H at 5 bohr from a metal: a lower bound from the local energy, built term by term

An electron is kept in z > 0 by a hard wall, and is at distance b from a nucleus B of charge 1, fixed on the z axis at z = 5. Its distance from B's mirror image A is a. The medium behind the wall gives each charge an image of −1 times that charge. E is the ground-state energy. In atomic units, without the constant Coulomb energy between A and B,
  H = −∇²/2 + V, with V = 1/a − 1/b − 1/(4z).
A large variational calculation gives E ≈ −0.452291 (computed), and the continuum starts at −0.03125. The task is to prove a lower bound without a basis set.

Use the prolate spheroidal coordinates λ = (a + b)/10 and μ = (a − b)/10, and let p = λ² − μ², so that λ ≥ 1, 0 ≤ μ ≤ 1 and V = −1/(20λμ) − 2μ/(5p). The lowest state is unique and has no nodes, so it is a function of λ and μ. With Δ = ∇²,
  |∇λ|² = (λ² − 1)/(25p), |∇μ|² = (1 − μ²)/(25p), ∇λ·∇μ = 0, Δλ = 2λ/(25p), Δμ = −2μ/(25p).

The local energy of φ = exp(−S) is
  W = Hφ/φ = V + ΔS/2 − |∇S|²/2.
For any state ψ of this form, integration by parts gives ⟨ψ|H − W|ψ⟩ = ∫|∇ψ − ψ∇φ/φ|²/2 ≥ 0, so E ≥ inf W (Barta's inequality). Here S must be finite inside the region. It may have cusps, but no kink across a surface, which would add a delta function to W. W is concave in the coefficients of S, so optimizing them is a convex problem with one constraint for each configuration, and only a few constraints are active. Adding a multiple of f to S changes W at the rate Δf/2 − ∇S·∇f. It can raise the best bound by at most its coefficient times the sum of these rates, weighted by the active constraints' Lagrange multipliers. Limits are for ε → 0⁺. Where W diverges, the constraint is that its leading coefficient is not negative, and the rates are those of that coefficient. The rates use the printed coefficients. Multipliers and optimized values are only computed. The multipliers add up to 1, apart from those where W diverges, and negligible ones are left out. “Proved” means that W ≥ the bound, with its denominators cleared, was verified rigorously for all configurations by Bernstein subdivision. Proved bounds are rounded down, and the gaps and their percentages come from the bounds and E as printed.

Start with S = αλ + βμ + γ ln(λμ), for which
  W = −γ(λ² − 1)/(50λ²p) − γ(1 − μ²)/(50μ²p) − 1/(20λμ) + αλ/(25p) − (β + 10)μ/(25p) − (γ/λ + α)²(λ² − 1)/(50p) − (1 − μ²)(γ/μ + β)²/(50p).
With γ = −0.3, β = −4.34 and α = 5.7, E ≥ −0.8 is proved, which leaves a gap of 0.35 to the computed E.
At the optimum, the active constraints are:
  (1) λ = 7.9, μ = 0.017 (39 from B): multiplier 0.63
  (2) λ = 1, μ = 0.08 (between A and B, 4.6 from B): multiplier 0.37
  (3) λ = 1 + ε, μ = 1 (at B): εW → α/50 − β/50 − 1/5, multiplier 5.9
Constraint (2) lies on λ = 1, where
  W = −γ/(50μ²) − 1/(20μ) + α/(25(1 − μ²)) − (β + 10)μ/(25(1 − μ²)) − (γ/μ + β)²/50.

Each new term comes from a scan of simple ones, with constants sized from the variational wave function. Every candidate in turn is added, with all the coefficients roughly optimized, and one is picked by how much of the gap it closes, with a penalty for a long Δf. The other candidates shown are sampled afterwards, favouring those that gain, but leaving out any that beat it or nearly tie. Pairs of the candidates shown are tried too, though some may be skipped. A pair is kept only if it looks clearly better than those tried that include the term picked and have no tiny coefficient. The search also tries dropping a term that it added earlier, or changing any constant in it. These tries are reported only when they are adopted.

Round 1. About 45 candidates are tried for a term δf, including these:
  f = μ²/(0.3 + λ), Δf = (2(1 − 3μ²)/(0.3 + λ) − 2λμ²/(0.3 + λ)² + 2μ²(λ² − 1)/(0.3 + λ)³)/(25p).
  f = ln(2 + λ² − μ²), Δf = (4(λ² − μ² − λ⁴ + μ⁴)/(2 + λ² − μ²)² − 2(2 − 3λ² − 3μ²)/(2 + λ² − μ²))/(25p).
  f = ln(3 + λμ), Δf = (μ² − λ²)/(25p(3 + λμ)²).
  f = ln(1 + λμ), Δf = (μ² − λ²)/(25p(1 + λμ)²).
With all the coefficients optimized again:
  f | rates at (1), (2), (3) | weighted sum | best δ | bound
  μ²/(0.3 + λ) | 0.00014, 0.070, −0.043 | −0.23 | −2.5 | −0.50
  ln(2 + λ² − μ²) | −0.054, −0.0036, 0.04 | 0.20 | 2.5 | −0.51
  ln(3 + λμ) | 0.032, 0.10, 0 | 0.057 | 14 | −0.60
  ln(1 + λμ) | 0.079, 0.28, 0 | 0.15 | 6.6 | −0.49
Keep ln(1 + λμ), so that S = αλ + βμ + γ ln(λμ) + δ ln(1 + λμ).
With δ = 6.6, γ = −0.47, β = −7.88 and α = 2.27, E ≥ −0.494 is proved, which leaves a gap of 0.042.
At the optimum, the active constraints are:
  (1) λ = 1.105, μ = 1 (on the axis, 0.53 from B): multiplier 0.44
  (2) λ = 1, μ = 0.14 (between A and B, 4.3 from B): multiplier 0.36
  (3) λ = 1/ε + 1, μ = 0.34ε (far away): W → −α²/50 − 50γ²/289 − 100γδ/1139 − 50δ²/4489 − 50γ/289 − 50δ/4489 − 5/34, multiplier 0.19
  (4) λ = 1, μ = 0.88 (between A and B, 0.60 from B): multiplier 0.01
Constraint (1) lies on μ = 1, where
  W = −γ/(50λ²) − 1/(20λ) − δ/(50(1 + λ)²) − (β + 10)/(25(λ² − 1)) + αλ/(25(λ² − 1)) − (γ/λ + α + δ/(1 + λ))²/50.

Round 2. About 35 candidates are tried for a term ηf, including these:
  f = μ²/λ², Δf = 2(1/λ² − 3μ²/λ⁴ − 2μ²/λ²)/(25p).
  f = ln(1 + λ − μ), Δf = (2(λ + μ)/(1 + λ − μ) + (μ² − λ²)/(1 + λ − μ)²)/(25p).
  f = μ²/(3 + λ), Δf = (2(1 − 3μ²)/(3 + λ) − 2λμ²/(3 + λ)² + 2μ²(λ² − 1)/(3 + λ)³)/(25p).
  f = μ², Δf = 2(1 − 3μ²)/(25p).
  f = μ²/λ, Δf = 2(1/λ − μ²/λ³ − 3μ²/λ)/(25p).
With all the coefficients optimized again:
  f | rates at (1), (2), (3), (4) | weighted sum | best η | bound
  μ²/λ² | −0.22, 0.098, 0, −0.16 | −0.063 | −0.10 | −0.490
  ln(1 + λ − μ) | 0.15, −0.098, 0, 0.11 | 0.032 | 0.37 | −0.488
  μ²/(3 + λ) | −0.088, 0.025, 0, 0.019 | −0.030 | −2.6 | −0.472
  μ² | −0.36, 0.099, 0, 0.11 | −0.12 | −0.64 | −0.469
  μ²/λ | −0.30, 0.099, 0, −0.027 | −0.097 | −0.26 | −0.485
Keep μ², so that S = αλ + βμ + γ ln(λμ) + δ ln(1 + λμ) + ημ².
With η = −0.6, δ = 2.9, γ = −0.4, β = −4.94 and α = 4.09, E ≥ −0.4698 is proved, which leaves a gap of 0.018.
At the optimum, the active constraints are:
  (1) λ = 1.21, μ = 0.96 (1.3 from B): multiplier 0.59
  (2) λ = 1, μ = 0.87 (between A and B, 0.65 from B): multiplier 0.32
  (3) λ = 1/ε + 1, μ = 0.34ε (far away): W → −α²/50 − 50γ²/289 − 100γδ/1139 − 50δ²/4489 − 50γ/289 − 50δ/4489 − 5/34, multiplier 0.05
  (4) λ = 1, μ = 0.13 (between A and B, 4.4 from B): multiplier 0.04

Round 3. About 30 candidates are tried for a term ζf, including these:
  f = μ³/λ, Δf = 2(3μ/λ − μ³/λ³ − 6μ³/λ)/(25p).
  f = μ⁴/λ, Δf = 2(6μ²/λ − μ⁴/λ³ − 10μ⁴/λ)/(25p).
  f = ln(1 + λ), Δf = 1/(25(λ² − μ²)).
  f = ln(0.1 + λ − μ), Δf = (2(λ + μ)/(0.1 + λ − μ) + (μ² − λ²)/(0.1 + λ − μ)²)/(25p).
  f = λμ², Δf = 2(λ − 2λμ²)/(25p).
With all the coefficients optimized again:
  f | rates at (1), (2), (3), (4) | weighted sum | best ζ | bound
  μ³/λ | −0.016, 0.12, 0, 0.027 | 0.030 | 0.48 | −0.4604
  μ⁴/λ | −0.033, 0.23, 0, 0.0060 | 0.054 | 0.22 | −0.4590
  ln(1 + λ) | −0.041, 0.082, 0, 0.020 | 0.0029 | 0.88 | −0.4674
  ln(0.1 + λ − μ) | −0.28, 0.11, 0, −0.21 | −0.14 | −0.022 | −0.4667
  λμ² | −0.17, 0.26, 0, 0.098 | −0.013 | −0.092 | −0.4683
Keep μ⁴/λ, so that S = αλ + βμ + γ ln(λμ) + δ ln(1 + λμ) + ημ² + ζμ⁴/λ.
With ζ = 0.22, η = −1.1, δ = 3.3, γ = −0.465, β = −4.838 and α = 4.062, E ≥ −0.4592 is proved, which leaves a gap of 0.0069.
At the optimum, the active constraints are:
  (1) λ = 1.248, μ = 0.94 (1.5 from B): multiplier 0.61
  (2) λ = 1, μ = 0.79 (between A and B, 1.1 from B): multiplier 0.34
  (3) λ = 1/ε + 1, μ = 0.4ε (far away): W → −α²/50 − γ²/8 − γδ/14 − δ²/98 − γ/8 − δ/98 − 1/8, multiplier 0.04
  (4) λ = 1, μ = 0.14 (between A and B, 4.3 from B): multiplier 0.01
  (5) λ = 1 + ε, μ = 1 (at B): εW → α/50 − β/50 − ζ/10 − η/25 − 1/5, multiplier 1.3

Round 4. About 20 candidates are tried for a term κf, including these:
  f = 1/λ², Δf = 2(1/λ² − 3/λ⁴)/(25p).
  f = μ⁶, Δf = 6(5μ⁴ − 7μ⁶)/(25p).
  f = ln(0.2 + λ² − μ²), Δf = (4(λ² − μ² − λ⁴ + μ⁴)/(0.2 + λ² − μ²)² − 2(2 − 3λ² − 3μ²)/(0.2 + λ² − μ²))/(25p).
  f = ln(0.3 + λ), Δf = (2λ/(0.3 + λ) − (λ² − 1)/(0.3 + λ)²)/(25p).
With all the coefficients optimized again:
  f | rates at (1), (2), (3), (4), (5) | weighted sum | best κ | bound
  1/λ² | 0.14, −0.21, 0, −0.082, −0.04 | −0.039 | −0.028 | −0.4583
  μ⁶ | −0.015, 0.44, 0, 0.00030, −0.12 | −0.016 | no gain (meaning under about 1% of what is left to gain)
  ln(0.2 + λ² − μ²) | −0.34, −0.16, 0, −0.017, 0.4 | 0.26 | 0.0092 | −0.4580
  ln(0.3 + λ) | −0.066, 0.082, 0, 0.031, 0.015 | 0.0074 | 0.14 | −0.4584
Keep ln(0.2 + λ² − μ²), so that S = αλ + βμ + γ ln(λμ) + δ ln(1 + λμ) + ημ² + ζμ⁴/λ + κ ln(0.2 + λ² − μ²).
With κ = 0.009, ζ = 0.27, η = −1.3, δ = 3.14, γ = −0.55, β = −4.4 and α = 4.204, E ≥ −0.4582 is proved, which leaves a gap of 0.0059.
At the optimum, the active constraints are:
  (1) λ = 1.32, μ = 0.93 (2.0 from B): multiplier 0.409
  (2) λ = 1, μ = 0.79 (between A and B, 1.1 from B): multiplier 0.39
  (3) λ = 1.073, μ = 1 (on the axis, 0.37 from B): multiplier 0.15
  (4) λ = 1/ε + 1, μ = 0.44ε (far away): W → −α²/50 − 25γ²/242 − 25γδ/396 − 25δ²/2592 − 25γ/242 − 25δ/2592 − 5/44, multiplier 0.05
  (5) λ = 1, μ = 0.14 (between A and B, 4.3 from B): multiplier 0.001

Round 5. About 17 candidates are tried for a term νf, including these:
  f = λμ⁴, Δf = 6λ(2μ² − 3μ⁴)/(25p).
  f = λμ².
  f = μ⁶.
  f = 1/λ, Δf = −2/(25λ³p).
  f = ln(1.3 − μ²), Δf = (2(3μ² − 1)/(1.3 − μ²) + 4(μ⁴ − μ²)/(1.3 − μ²)²)/(25p).
  f = μ⁵, Δf = 2(2μ³ − 3μ⁵)/(5p).
  f = ln(0.3 + λ).
With all the coefficients optimized again:
  f | rates at (1), (2), (3), (4), (5) | weighted sum | best ν | bound
  λμ⁴ | −0.0912, 0.411, −1.05, 0, 0.00726 | −0.035 | −0.039 | −0.4574
  λμ² | −0.116, 0.283, −0.485, 0, 0.106 | −0.0097 | −0.11 | −0.4575
  μ⁶ | 0.018, 0.44, −1.6, 0, 0.00031 | −0.061 | −0.031 | −0.4570
  1/λ | 0.077, −0.11, −0.039, 0, −0.041 | −0.017 | −0.12 | −0.4570
  ln(1.3 − μ²) | −0.018, −0.43, 1.8, 0, −0.083 | 0.095 | 0.020 | −0.4570
  μ⁵ | 0.0040, 0.41, −1.3, 0, 0.0015 | −0.033 | −0.050 | −0.4571
  ln(0.3 + λ) | −0.074, 0.082, 0.050, 0, 0.031 | 0.0092 | 0.31 | −0.4567
Keep ln(0.3 + λ), so that S = αλ + βμ + γ ln(λμ) + δ ln(1 + λμ) + ημ² + ζμ⁴/λ + κ ln(0.2 + λ² − μ²) + ν ln(0.3 + λ).
With ν = 0.3, κ = 0.02, ζ = 0.31, η = −1.5, δ = 2.4, γ = −0.558, β = −3.722 and α = 4.31, E ≥ −0.457 is proved, which leaves a gap of 0.0047.

In all, S = 4.31λ − 3.722μ − 0.558 ln(λμ) + 2.4 ln(1 + λμ) − 1.5μ² + 0.31μ⁴/λ + 0.02 ln(0.2 + λ² − μ²) + 0.3 ln(0.3 + λ)
gives E ≥ −0.457. The gap is 1.4% of the first one, and 1.1% of the binding energy. Optimized, all the terms give −0.4567, and leaving out one that was added earlier would give:
  without ln(1 + λμ): −0.4702
  without μ²: −0.475
  without μ⁴/λ: −0.4653
  without ln(0.2 + λ² − μ²): −0.4584